The magnetization curve of the spin-(½, 3/2) Heisenberg dimerized J₁–J₂ chain

Each cell n ∈ ℤ has spins aₙ and bₙ of lengths ½ and 3/2 (ħ = 1), and

H = H₀ − h Sᶻ_total, with H₀ = Σₙ [aₙ·bₙ + 2 bₙ·aₙ₊₁ − 0.5 (aₙ·aₙ₊₁ + bₙ·bₙ₊₁)].

Bound M, the ground state's Sᶻ per cell, for h ≥ 0.

Bounds on energies, M and h are rounded outwards (lower ones down, upper ones up). Widths come from the printed bounds.

Let e(h) be the ground-state energy per cell. At h = 4, the translates of

K = 0.85 a₁·b₁ + 0.15 a₂·b₂ + 1.55 b₁·a₂ + 0.45 b₂·a₃ + 0.55 a₁·a₂ − 1.05 a₂·a₃ − 0.5 b₁·b₂ − 1.1 aᶻ₁ − 2 aᶻ₂ − 0.9 aᶻ₃ − 3.15 bᶻ₁ − 0.85 bᶻ₂

add up to H. The lowest sectors of K begin at −8.206 for total Sᶻ = 3/2 (20 states), −8.2274 for 5/2 (12), −8.057 for 7/2 (5) and −7 for 9/2 (1). So e(4) ≥ −8.228.

Below, L ≤ e comes in the same way from clusters of up to seven spins, with the best added operator that cancels between translates. These are separate certificates, which are not printed, and L(4) = −8.1867 improves on the bound from K. A matrix-product state with ⟨H₀⟩ ≤ ε and magnetization m (both rounded safely) gives e ≤ U = ε − hm, rounded up. Reversing all spins shows that M ≥ 0 for h > 0. A ground state at h is a trial state at h′, so (h′ − h)M ≤ U(h) − L(h′), and the best h′ on each side gives the last column. A cluster certificate proves M = 2 for h > 6.001.

h | ε | m | U | L | proved M
0 | −4.1796 | 1 | −4.1796 | −4.194 | within ±1.01
0.5 | −4.1796 | 1 | −4.6796 | −4.691 | 0.971 to 1.003
1 | −4.1796 | 1 | −5.1796 | −5.1885 | 0.985 to 1.003
1.5 | −4.1796 | 1 | −5.6796 | −5.6875 | 0.990 to 1.003
2 | −4.1796 | 1 | −6.1796 | −6.1871 | 0.992 to 1.004
2.5 | −4.1796 | 1 | −6.6796 | −6.6868 | 0.994 to 1.005
3 | −4.1796 | 1 | −7.1796 | −7.1867 | 0.995 to 1.008
3.5 | −4.1796 | 1 | −7.6796 | −7.6867 | 0.996 to 1.015
4 | −4.1796 | 1 | −8.1796 | −8.1867 | 0.99 to 1.12
4.5 | −3.363 | 1.1876 | −8.7072 | −8.739 | 1.04 to 1.37
5 | −2.3187 | 1.4078 | −9.3577 | −9.391 | 1.23 to 1.57
5.5 | −1.1602 | 1.6282 | −10.1153 | −10.139 | 1.44 to 1.77
6 | 1.00001 | 2 | −10.99999 | −11.00001 | 1.72 to 2
6.5 | 1 | 2 | −12 | −12 | 2

The trial energy −4.1796 − h exceeds L(0) by at most 0.0144 and L(4) by at most 0.0071, so 1 − 0.0144/h ≤ M ≤ 1 + 0.0071/(4 − h) in between. For 1 ≤ h ≤ 3, this keeps M within 0.985 to 1.008, where 1 is 1/2 of saturation. The trial state at h = 0 has, averaged over n, ⟨aᶻₙ⟩ = −0.373, ⟨bᶻₙ⟩ = 1.373, ⟨aₙ·bₙ⟩ = −0.832, ⟨bₙ·aₙ₊₁⟩ = −1.095, ⟨aₙ·aₙ₊₁⟩ = 0.205 and ⟨bₙ·bₙ₊₁⟩ = 2.109.

At h = 2, the rows 0 and 4 give (−4.194 + 6.1796)/2 ≤ M ≤ (−6.1796 + 8.1867)/2. That interval depends on the cluster (a run of sites in the order a₁, b₁, a₂, …) as follows.

best of up to three clusters of each length, by the sum of both L | L(0) | L(4) | M(2) | width, as a part of saturation | time
b₁…a₃ | −4.303 | −8.303 | 0.93 to 1.07 | 7.0% | 0.2 s
b₁…b₃ | −4.216 | −8.235 | 0.981 to 1.028 | 2.4% | 0.3 s
a₁…b₃ | −4.207 | −8.207 | 0.986 to 1.014 | 1.4% | 0.6 s
first table (up to 7 spins) | −4.194 | −8.1867 | 0.992 to 1.004 | 0.60% | 5 s

The rounded table can't prove an exactly flat plateau, but it limits how wide one can be. A state of magnetization M has ⟨H₀⟩ ≥ L + hM for every row of the first table. To be a ground state it must lie at or below every trial energy, which is possible only between the fields listed here for chosen values of M.

M | ⟨H₀⟩ ≥ | lowest h | highest h
0 | −4.194 | 0 | (−4.1796 + 4.194)/1 ≤ 0.02
1 | −4.1867 | 0 | (−3.363 + 4.1867)/(1.1876 − 1) ≤ 4.40